Bounds along a uniform stretch of LiH₄⁵⁺ (centred tetrahedron)

Two electrons move in the continuum around fixed nuclei: Li, H(2), H(3) and H(4) form a regular tetrahedron, at a distance R from H(1) at its centre. In atomic units Ĥ = h₁ + h₂ + 1/r₁₂ + 13.3484…/R, with h = −∇²/2 − 1/r_H(1) − 3/r_Li − 1/r_H(2) − 1/r_H(3) − 1/r_H(4), and the last term of Ĥ is the Coulomb energy among the centres. The point group is C3v, with H(1) at (0, 0, 0.29)R, Li at (0, 0, −0.71)R and H(2) at (0.94, 0, 0.62)R and the others placed by symmetry. Enclose the lowest singlet and triplet at R = 1, 1.5 and 2.5, and the two-electron levels between those sizes.

Bounds are rounded outwards (lower ones down, upper ones up), with a²L rounded down and the tangents' coefficients up. Gaps come from the printed numbers.

Certified lower bounds on the lowest few levels of h are:

R | 1a₁ | 2a₁ | 1e | 3a₁
1 | −7.455 | −5.088 | −3.899 | −3.075
1.5 | −6.417 | −4.088 | −3.140 | −2.685
2.5 | −5.650 | −2.906 | −2.310 | −2.230

The electrons' repulsion is positive, so filling those levels gives a lower bound, called bare. Bazley's bound restores part of the repulsion, by the Cauchy–Schwarz inequality 1/r₁₂ ≥ (Q r₁₂ Q)⁻¹ on a set Q of orbital pairs. Correlated Gaussians give the upper bound. If that lies below Bazley's bound ρ on the next level of the same symmetry (or a later one, if several are treated together), their residual, weighted by the inverse kinetic energy, gives a third lower bound (Temple and Lehmann). The lowest singlet has no node and so is totally symmetric, while for other spins the lower bounds are taken over every symmetry and Gaussians are tried in the likeliest. The leading configurations' weights are uncertified. These first tables omit the Coulomb energy among the centres, and give in brackets the gap to the upper bound as a share of the trial function's mean electron repulsion W.

R | lowest singlet found | W | bare | Bazley | ρ | best enclosure
1 | ¹A₁ (1a₁)² 95%, 1a₁ 2a₁ 3% | 1.443 | −14.910 | −13.416 (8.2%) | −9.81 (above two levels) | [−13.297323, −13.297244] (0.0055%)
1.5 | ¹A₁ (1a₁)² 95%, 1a₁ 2a₁ 3% | 1.497 | −12.834 | −11.298 (9.3%) | −9.816 | [−11.158475, −11.158343] (0.0088%)
2.5 | ¹A₁ (1a₁)² 96% | 1.560 | −11.300 | −9.732 (11%) | −8.106 | [−9.5601426, −9.5601219] (0.0013%)

R | lowest triplet found | W | bare | Bazley | ρ | best enclosure
1 | ³A₁ 1a₁ 2a₁ 99% | 0.750 | −12.543 | −11.782 (1.9%) | −9.884 | [−11.767870, −11.767527] (0.046%)
1.5 | ³A₁ 1a₁ 2a₁ 98% | 0.581 | −10.505 | −9.906 (1.6%) | −8.57 | [−9.897260, −9.896977] (0.049%)
2.5 | ³A₁ 1a₁ 2a₁ 95%, 1a₁ 3a₁ 4% | 0.406 | −8.556 | −8.122 (4.3%) | −7.45 | [−8.105037, −8.104474] (0.14%)

R | triplet − singlet with Bazley's bounds | with the best
1 | [1.515244, 1.648473] | [1.529374, 1.529796]
1.5 | [1.252343, 1.401023] | [1.261083, 1.261498]
2.5 | [1.4381219, 1.627526] | [1.4550849, 1.4556686]

Scaling lengths by R turns R²Ĥ into a kinetic energy plus R times a fixed potential, so for the total energy R²E is concave. At each size a, adding the centres' unrounded energy gives totals L ≤ E ≤ U. Chords of a²L bound R²E from below, and the trial function, of kinetic energy T, gives the tangent a²T + a(U − T)R from above. U is raised by 0.0001, which covers the rounding of T for R ≥ a/2.

a | singlet [L, U] | T | a²L | tangent | halfway to the next size
1 | [0.0511, 0.0514] | 6.8170 | 0.0511 | 6.8170 − 6.7656R | E(1.25) ∈ [−1.62, −1.04]
1.5 | [−2.2595, −2.2592] | 7.0033 | −5.0839 | 15.7575 − 13.8937R | E(2) ∈ [−3.94, −3.01]
2.5 | [−4.2208, −4.2206] | 7.2441 | −26.3800 | 45.2757 − 28.6617R | —

a | triplet [L, U] | T | a²L | tangent | halfway to the next size
1 | [1.5805, 1.5811] | 6.7047 | 1.5805 | 6.7047 − 5.1236R | E(1.25) ∈ [−0.22, 0.19]
1.5 | [−0.9983, −0.9978] | 5.7645 | −2.2462 | 12.9702 − 10.1434R | E(2) ∈ [−2.45, −1.83]
2.5 | [−2.7657, −2.7649] | 5.1982 | −17.2857 | 32.4888 − 19.9077R | —